Closed-walk bounds for the Γ-matrix Kitaev model on a bond-depleted simple cubic lattice, K = (3, 2)

Spins 3/2, each with five anticommuting Hermitian matrices Γ that square to 1, sit on an infinite simple cubic lattice with 1/4 of its bonds removed. Its 3D cell has four sites (A1, A2, B1, B2), and B1(−1,1,0) is B1 shifted by (−1,1,0) cells. Each cell's nine bonds form two symmetry classes:
class 1, K₁ = 3: A1–B1, A1–B1(−1,1,0), A1–B2, A1–B2(0,−1,−1), A2–B1, A2–B1(0,1,1), A2–B2, A2–B2(1,−1,0) (making sheets)
class 2, K₂ = 2: A1–A2(−1,0,0) (making dimers)
A site uses a different Γ for each of its bonds in H = Σ K ΓᵢΓⱼ. Bound the ground-state energy per site, e, without assuming a flux sector.

Bounds are rounded outwards (lower ones down, upper ones up), and any percentage after “over” down. Gaps come from the printed bounds.

Kitaev's mapping turns H into free Majorana fermions with conserved bond signs uᵢⱼ = −uⱼᵢ = ±1. For the best signs, e = −⟨|ε|⟩/2, averaged over the eigenvalues ε of Mᵢⱼ = iKuᵢⱼ. Row sums show |ε| ≤ 14. The moments μₙ = ⟨εⁿ⟩ count closed walks, and odd loops cancel against their reverses. Let w₁, w₂, w₃ be the mean product of iu around these loops, from −1 (π flux) to 1:
w₁: A1–B1–A2–B2, four squares a cell
w₂: A1–B2–A2–B1–A2(0,−1,−1)–B2(0,−1,−1), eight hexagons a cell
w₃: A1–B1–A1(1,−1,0)–A2(0,−1,0)–B2(0,−1,0)–A2(−1,0,0), two hexagons a cell
With ΣK² = 40 at A1 and 36 at B1,
  μ₂ = 38
  μ₄ = 2564 + 648w₁
  μ₆ = 205880 + 112752w₁ + 17496w₂ + 1944w₃
  μ₈ = 18100532 + 15342048w₁ + 4269024w₂ + 487296w₃ + 1434672v
where −1 ≤ v ≤ 1 averages the 60 further loops a cell that 8 steps can trace.

Cauchy–Schwarz gives e ≥ −√μ₂/2 ≥ −3.0823. An even polynomial that touches t = |ε| from above at 5 and 8 uses more:
  334400 + 26601t² − 218t⁴ + t⁶ − 175760t = (t − 5)²(t − 8)²(209 + 26t + t²) ≥ 0.
Averaging gives 175760⟨|ε|⟩ ≤ 992166 − 28512w₁ + 17496w₂ + 1944w₃, which is at most 1040118, at w₁ = −1, w₂ = 1 and w₃ = 1. So e ≥ −520059/175760 > −2.9590.

For a trial sector, take u = 1 along each bond as listed, but −1 on A1–B2(0,−1,−1) and A2–B1, repeated in every cell. Then w₁ = −1, w₂ = 1 and w₃ = 1, and this sector has μ₄ = 1916 and μ₆ = 112568. Hölder's inequality gives e ≤ −√(μ₂³/μ₄)/2 ≤ −2.6757, and polynomials under |ε| of degree 8, 12 and 32 give −2.8578, −2.8985 and −2.9222. An uncertified band sum is −2.9249.

Any even polynomial above |ε| on [0, 14] bounds e from below once every loop is given its worst flux. A linear program picks one of each degree, and Sturm's theorem checks it. The last two columns describe the uncertified optimum, and like the gap they use the loop relations.
degree | loop types | e ≥ | with loop relations | relative gap to −2.9222 | touches at t | w₁, w₂, w₃
2 | 0 | −3.0823 | −3.0823 | 5.5% | 6.2 | –
4 | 1 | −3.0336 | −3.0336 | 3.8% | 5.9, 14.0 | −1
6 | 3 | −2.9570 | −2.9570 | 1.2% | 4.5, 8.0 | −1, 1, 1
8 | 12 | −2.9570 | −2.9518 | 1.0% | 4.3, 7.8, 14.0 | −1, 1, 1
10 | 53 | −2.9570 | −2.9374 | 0.52% | 3.4, 6.6, 9.0 | −0.99, 1, 1
12 | 261 | −2.9570 | −2.9360 | 0.47% | 3.2, 6.3, 8.8, 14.0 | −1, 1, 1
The 11982 loop relations at degree 12 are among the linear inequalities that follow when two loops' signs fix that of a third.

The best lower bound is the table's entry for degree 12 with loop relations, from a separate polynomial that isn't printed. So −2.9360 ≤ e ≤ −2.9222. At degree 12 with the loop relations, w₁ ≥ −0.89 would force e ≥ −2.9219, so over 94% of those squares have π flux; and w₂ ≤ 0.85 would force e ≥ −2.9220, so over 92% of those hexagons have zero flux. The 0.0138 between the bounds is too wide for this energy argument to fix the sign of w₃.